Squares of differential operators for a quartic dispersion

(a) On the line, with p = −i d/dx, let H = p⁴ + 3p² + x⁴ + x². Enclose E₀, the infimum of ⟨H⟩.
(b) As in (a), with H = p⁴ + 3p² + x⁴ + 4x².

Bounds are rounded outwards (lower ones down, upper ones up). Gaps and percentages come from the rounded numbers as printed.

(a) H is real, so take ψ real. Products are reduced by parts: ∫fψψ′ = −½∫f′ψ², ∫fψ′ψ″ = −½∫f′ψ′² and ∫fψψ″ = ∫(½f″ψ² − fψ′²).

The squares
  ‖ψ″ + (2/5)ψ‖² = ⟨p⁴ − (4/5)p² + 4/25⟩
  ‖x²ψ − (3/5)ψ‖² = ⟨x⁴ − (6/5)x² + 9/25⟩
  (19/5)‖ψ′ + (14/19)xψ‖² = ⟨(19/5)p² + (196/95)x² − 14/5⟩
  (13/95)‖xψ‖² = ⟨(13/95)x²⟩
add up to ⟨H − 57/25⟩, so E₀ ≥ 57/25 = 2.28.

Mixing xψ′ into the squares does better:
  ‖ψ″ + x²ψ + (141/100)xψ′ + (11/20)ψ‖² = ⟨p⁴ − (119/10000)px²p − (251/100)p² + x⁴ − (313/100)x² + 1527/1000⟩
  (119/10000)‖xψ′ + (35/17)ψ‖² = ⟨(119/10000)px²p + 441/17000⟩
  (551/100)‖ψ′ + (477/551)xψ‖² = ⟨(551/100)p² + (227529/55100)x² − 477/100⟩
  (17/27550)‖xψ‖² = ⟨(17/27550)x²⟩
These add up to ⟨H − 5469/1700⟩, so E₀ ≥ 5469/1700 > 3.217.

The state e^(−2x²/5) has ⟨p⁴⟩ = 12/25, ⟨p²⟩ = 2/5, ⟨x⁴⟩ = 75/64 and ⟨x²⟩ = 5/8, so E₀ ≤ 12/25 + 6/5 + 75/64 + 5/8 = 5563/1600 < 3.477.

The state (1 + x²/3)e^(−2x²/3) has ⟨p⁴⟩ = 140/249, ⟨p²⟩ = 110/249, ⟨x⁴⟩ = 4833/5312 and ⟨x²⟩ = 381/664, so E₀ ≤ 140/249 + 110/83 + 4833/5312 + 381/664 = 53723/15936 < 3.372.

So 3.217 ≤ E₀ ≤ 3.372, a gap of 4.6% of the height above the least value of H's Weyl symbol (3.35). Numerically (uncertified) E₀ ≈ 3.3516. On the same scale the lower bounds 2.280 and 3.217 miss it by 32% and 4.0%, and the upper bounds 3.477 and 3.372 by 3.7% and 0.61%.

(b) The squares
  ‖ψ″ + (3/4)ψ‖² = ⟨p⁴ − (3/2)p² + 9/16⟩
  ‖x²ψ − (1/4)ψ‖² = ⟨x⁴ − (1/2)x² + 1/16⟩
  (9/2)‖ψ′ + xψ‖² = ⟨(9/2)p² + (9/2)x² − 9/2⟩
add up to ⟨H − 31/8⟩, so E₀ ≥ 31/8 = 3.875.

Mixing xψ′ into the squares does better:
  ‖ψ″ + x²ψ + (7/5)xψ′ + (19/25)ψ‖² = ⟨p⁴ − (1/25)px²p − (73/25)p² + x⁴ − (67/25)x² + 946/625⟩
  (1/25)‖xψ′ + (2/5)ψ‖² = ⟨(1/25)px²p − 6/625⟩
  (148/25)‖ψ′ + (157/148)xψ‖² = ⟨(148/25)p² + (24649/3700)x² − 157/25⟩
  (67/3700)‖xψ‖² = ⟨(67/3700)x²⟩
These add up to ⟨H − 597/125⟩, so E₀ ≥ 597/125 = 4.776.

The state e^(−x²/2) has ⟨p⁴⟩ = 3/4, ⟨p²⟩ = 1/2, ⟨x⁴⟩ = 3/4 and ⟨x²⟩ = 1/2, so E₀ ≤ 3/4 + 3/2 + 3/4 + 2 = 5.

So 4.776 ≤ E₀ ≤ 5.000, a gap of 4.6% of the height above the least value of H's Weyl symbol (4.92). Numerically (uncertified) E₀ ≈ 4.9167. On the same scale the lower bounds 3.875 and 4.776 miss it by 21% and 2.9%, and the upper by 1.7%.